Bosons with three-body repulsion on the chain at fixed chemical potential: moment bootstrap

Each site of the infinite chain holds any number of bosons, n = b†b. A site has 2 neighbours.
H = −Σ_⟨ij⟩ (b_i†b_j + h.c.) + (3/2) Σ n_i(n_i − 1) + ½ Σ n_i(n_i − 1)(n_i − 2) − (7/2) Σ n_i.
Bound e, the lowest energy per site over all particle numbers.

Bounds and proved ranges are rounded outwards (lower ends down, upper ends up). Gaps come from the rounded bounds.

For a first lower bound, dropping (b_i − b_j)†(b_i − b_j) ≥ 0 from every bond leaves (3/2)n(n − 1) + ½n(n − 1)(n − 2) − (11/2)n on each site. For n = 0, 1, 2, … this convex function starts 0, −11/2, −8, −9/2, 8, so e ≥ −8.

Trial states give the upper bounds −5.667 from a mean-field product with ⟨n⟩ = 1.74 and |⟨b⟩| = 1.14; −5.825 from a product of clusters of 4 sites; −5.873, −5.917, −5.922 and −5.922 from matrix-product states of bond dimension 2, 4, 8 and 12.

The bootstrap works with the moments of a large periodic lattice's ground state, which stays a ground state when averaged over the space group, complex conjugation and the global phase. Let 1 be a neighbour of site 0, and average over the choices. Then
e = −(7/2)⟨n⟩ + (3/2)⟨b†²b²⟩ + ½⟨b†³b³⟩ − 2⟨b₀†b₁⟩.
Minimizing this under constraints that the ground state obeys gives a lower bound. For any operators O, the matrix ⟨O†O′⟩ is positive (positivity), and ⟨[H, O]⟩ = 0 (stationarity). As no O can lower the energy, the matrix G(O, O′) = ½⟨O†[H, O′] + O′†[H, O]⟩ is positive too (stability). For example,
G(b, b) = (7/2)⟨n⟩ − 3⟨b†²b²⟩ − (3/2)⟨b†³b³⟩ + 2⟨b₀†b₁⟩
G(b†, b†) = −7/2 + (5/2)⟨n⟩ + (15/2)⟨b†²b²⟩ + (3/2)⟨b†³b³⟩ − 2⟨b₀†b₁⟩
G(n, n) = 2⟨b₀†b₁⟩
G(b², b²) = 4⟨b†²b²⟩ − 9⟨b†³b³⟩ − 3⟨b†⁴b⁴⟩ + 4⟨b₀†²b₀b₁⟩
G(b†b², b†b²) = ½⟨b†²b²⟩ − (23/2)⟨b†³b³⟩ − (21/2)⟨b†⁴b⁴⟩ − (3/2)⟨b†⁵b⁵⟩ + 4⟨b₀†²b₀b₁⟩ + 2⟨b₀†³b₀²b₁⟩
G(b†², b†²) = −8 + 38⟨n⟩ + 86⟨b†²b²⟩ + 33⟨b†³b³⟩ + 3⟨b†⁴b⁴⟩ − 8⟨b₀†b₁⟩ − 4⟨b₀†²b₀b₁⟩
G(b, b†b²) = ½⟨b†²b²⟩ − 6⟨b†³b³⟩ − (3/2)⟨b†⁴b⁴⟩ + 2⟨b₀†²b₀b₁⟩

The first rung is positivity for the operators 1, b₀², b₀³, and b, b† and n on site 0 and its 2 neighbours. Later rungs add stationarity and stability, which grow with the moments in use, and these groups of operators with their adjoints (not counting any that the first rung has):
hops (16 operators): b_i†b_j, n_j on bonds with an end within two steps
far (24 operators): b within seven steps
two-step (6 operators): b_i†b_k for two-step paths that contain site 0
cubics (70 operators): b_i, n_i b_i, n_i b_j, b_i†b_j² on the hops' bonds
pairs (25 operators): b_i², b_i b_j there
quartics (37 operators): b_i†²b_i², b_i†²b_i b_j, n_i n_j there
integers: ⟨O†(n₀ − m)(n₀ − m − 1)O′⟩ is positive, for m = 0…3 and O of degree 2 or less
Each dual certificate is checked in interval arithmetic. Its residual is controlled by a priori bounds ⟨b†ᵏbᵏ⟩ ≤ 2.9, 5.2, 7.8, 9.3, … for k = 1, 2, …, which follow from G(bᵏ, bᵏ) ≥ 0.

Each row keeps the earlier constraints. Where there was a choice, the first column shows the gap that each candidate would leave, and the best was taken. Gaps to −5.922 are relative to the size of the best trial state's hopping energy, which is 2.77.
gap if added | added | moments | largest matrix | e ≥ | gap | seconds (other candidates excluded)
– | first rung | 7 | 4 | −8.167 | 81% | 0.01
– | stationarity and stability | 12 | 4 | −8.167 | 81% | 0.01
hops 35%, far 81%, two-step 61%, cubics 11%, pairs 81%, quartics 71%, integers 75% | cubics | 123 | 38 | −6.218 | 11% | 0.07
hops 5.5%, far 11%, two-step 8.2%, pairs 11%, quartics 7.8%, integers 11% | hops | 187 | 38 | −6.073 | 5.5% | 0.1
far 5.3%, two-step 5.4%, pairs 5.5%, quartics 5.2%, integers 5.1% | integers | 267 | 38 | −6.064 | 5.1% | 0.4
far 5.0%, two-step 5.1%, pairs 5.1%, quartics 4.9% | quartics | 379 | 57 | −6.059 | 4.9% | 0.6
far 4.8%, two-step 4.8%, pairs 4.9% | two-step | 518 | 63 | −6.055 | 4.8% | 0.9
far 4.6%, pairs 4.7% | far | 558 | 63 | −6.050 | 4.6% | 1
– | pairs | 653 | 63 | −6.047 | 4.5% | 0.9
The last rung has 31 stationarity equations. Its gap is 5.8% without hops, 5.6% without cubics, 4.9% without quartics, 4.9% without stability, 4.9% without integers, 4.7% without two-step, 4.7% without far, 4.6% without pairs and 4.6% without stationarity.

Some optimal moments of the first and last rungs follow. They are uncertified, and quantities at an optimum use their unrounded values. Extremizing a moment on the last rung, with the energy held below the best trial state's, proves a range for it. A dash marks a first-rung moment that isn't in e.
moment | first rung | last rung | proved range
⟨n⟩ | 2.33 | 1.80 | 1.57 to 1.97
⟨b†²b²⟩ | 3.11 | 1.83 | 1.30 to 2.28
⟨b₀†b₁⟩ | 2.33 | 1.41 | 1.22 to 1.57
⟨n₀n₁⟩ | – | 3.09 | 2.32 to 3.71
⟨b†³b³⟩ | 0.00 | 0.64 | 0.29 to 1.14
The density is strictly between 1 and 2, which excludes a Mott insulator of integer filling. In all, −6.047 ≤ e ≤ −5.922. Fitted to the last rung's moments, the operator A ≈ b₀ + 0.69n₀b₀ − 1.15 Σ_j b_j + 0.35n₀ Σ_j b_j − 0.31 Σ_j n_j b_j has ⟨A†A⟩ = 0.018 before rounding, against 1.8 for its first term alone, so its square is a nearly tight constraint.

With stationarity, stability, cubics, hops and integers added, at other chemical potentials:
coefficient of Σ n | e ≥ | trial state's e | ⟨n⟩
−2 | −3.60 | −3.49 | 1.25 to 1.70
−11/4 | −4.78 | −4.65 | 1.41 to 1.87
−17/4 | −7.47 | −7.30 | 1.68 to 2.15
−5 | −8.95 | −8.77 | 1.80 to 2.28